A one-dimensional cluster A₆B with contact forces

The real line holds six bosons A of mass 1 and one particle B of mass 2. H = Σpᵢ²/2mᵢ + Σgᵢⱼδ(xᵢ − xⱼ) over 21 pairs (ħ = 1), where g(AA) = 1 and g(AB) = −4. Is A₆B stable, and where is the bottom E of its spectrum?

Decimal bounds are rounded outwards (lower ones down, upper ones up). Percentages come from the printed bounds.

A pair of reduced mass μ has the cusp exp(−κ|x|), with κ = −μg: κ(AA) = −1 × 1/2 = −1/2 and κ(AB) = 4 × 2/3 = 8/3. So AB is bound at −½ × 8/3 × 4 = −16/3.

Hall–Post: the internal kinetic energy is the sum of the pairs' relative ones with weights (mᵢ + mⱼ)/8, and each weight divides that pair's energy. Dropping the AA repulsion leaves E ≥ −6 × (16/3)/(3/8) = −256/3 ≥ −85.3334.

Barta: E is at least the least Hψ/ψ of any positive ψ. The product ψ of the 21 cusps cancels every δ, and decays in each gap at the rate a = Σκ of the pairs spanning it. With vᵢ = −∂ᵢ ln ψ/mᵢ, the four orderings up to reflection have
ordering | a | v | Hψ/ψ = −Σ½mv² | probability
AAAAAAB | 1/6, 4/3, 7/2, 20/3, 65/6, 16 | −1/6, −7/6, −13/6, −19/6, −25/6, −31/6, 8 | −1/72 − 49/72 − 169/72 − 361/72 − 625/72 − 961/72 − 64 = −1129/12 | 0.0006
AAAAABA | 1/6, 4/3, 7/2, 20/3, 65/6, 1/6 | −1/6, −7/6, −13/6, −19/6, −25/6, 16/3, 1/6 | −1/72 − 49/72 − 169/72 − 361/72 − 625/72 − 256/9 − 1/72 = −1627/36 | 0.0593
AAAABAA | 1/6, 4/3, 7/2, 20/3, 4/3, 1/6 | −1/6, −7/6, −13/6, −19/6, 8/3, 7/6, 1/6 | −1/72 − 49/72 − 169/72 − 361/72 − 64/9 − 49/72 − 1/72 = −571/36 | 0.4815
AAABAAA | 1/6, 4/3, 7/2, 7/2, 4/3, 1/6 | −1/6, −7/6, −13/6, 0, 13/6, 7/6, 1/6 | −1/72 − 49/72 − 169/72 − 169/72 − 49/72 − 1/72 = −73/12 | 0.4586
The least value, in AAAAAAB, proves E ≥ −1129/12 ≥ −94.0834. The probabilities go as 1/Πa, halved for AAABAAA with no separate mirror image, and averaging with their unrounded values gives E ≤ −1527/116 ≤ −13.1637.

The v need not be a gradient. Squaring ∂ᵢ + mᵢvᵢ proves E ≥ −max Σ½mv² whenever the separation speeds of two neighbours, before and after their exchange, add up to at least −2g: −2 for AA and 8 for AB. The optimum rounds to this, with v reversed and negated in mirror images.
ordering | v | Σ½mv²
AAAAAAB | 0, 0, −0.23, −1.23, −2.23, −3.23, 3.46 | 20.4574
AAAAABA | 0, −0.43, −1.43, −2.43, −3.43, 2.14, 3.45 | 20.48065
AAAABAA | −0.49, −1.49, −2.49, −3.49, 1.03, 3.46, 2.46 | 20.4927
AAABAAA | −1.48, −2.48, −3.48, 0, 3.48, 2.48, 1.48 | 20.4512
In AAAABAA, for instance, AA has 2 × (−1) = −2, AB has 4.52 + 3.48 = 8 with AAABAAA and BA has 2.43 + 5.57 = 8 with AAAAABA. Hence E ≥ −20.4927.

For an upper bound, let the rate in a gap depend freely on the two groups that it separates: a = 1.2 for A–A₅B, 11.4 for B–A₆, 3.1 for A₂–A₄B, 9.5 for AB–A₅, 5.4 for A₃–A₃B and 7.5 for A₂B–A₄.
ordering | probability | v | Σ½mv² | contacts Σga
AAAAAAB | 0.0167 | −1.2, −1.9, −2.3, −2.1, −2, −1.9, 5.7 | 43.67 | 1.2 + 3.1 + 5.4 + 7.5 + 9.5 − 45.6 = −18.9
AAAAABA | 0.1588 | −1.2, −1.9, −2.3, −2.1, −2, 4.15, 1.2 | 27.32 | 1.2 + 3.1 + 5.4 + 7.5 − 38 − 4.8 = −25.6
AAAABAA | 0.4866 | −1.2, −1.9, −2.3, −2.1, 2.2, 1.9, 1.2 | 14.74 | 1.2 + 3.1 + 5.4 − 30 − 12.4 + 1.2 = −31.5
AAABAAA | 0.3379 | −1.2, −1.9, −2.3, 0, 2.3, 1.9, 1.2 | 10.34 | 1.2 + 3.1 − 21.6 − 21.6 + 3.1 + 1.2 = −34.6
The unrounded entries give E ≤ −15.6662, and sums of 3, 8 and 24 such functions, which lack in–out correlation between identical particles, give −15.7498, −15.8999 and −15.9524 (1.4 s).

Against E ≤ −15.9524, relative gaps are 435% for Hall–Post, 490% for Barta and 28% for the unrounded v, whose bound is −20.4760 (20 ms). Dropping the AA repulsion lowers that to −35.266.

The same bound on the fragments gives thresholds of at least −18.6490 for A + A₅B, at least −16.3422 for A₂ + A₄B, at least −13.4274 for A₃ + A₃B, at least −9.7979 for A₂B + A₄, −16/3 for AB + A₅ and 0 for B + A₆. The upper bound is not below the value for A + A₅B, so stability is left open.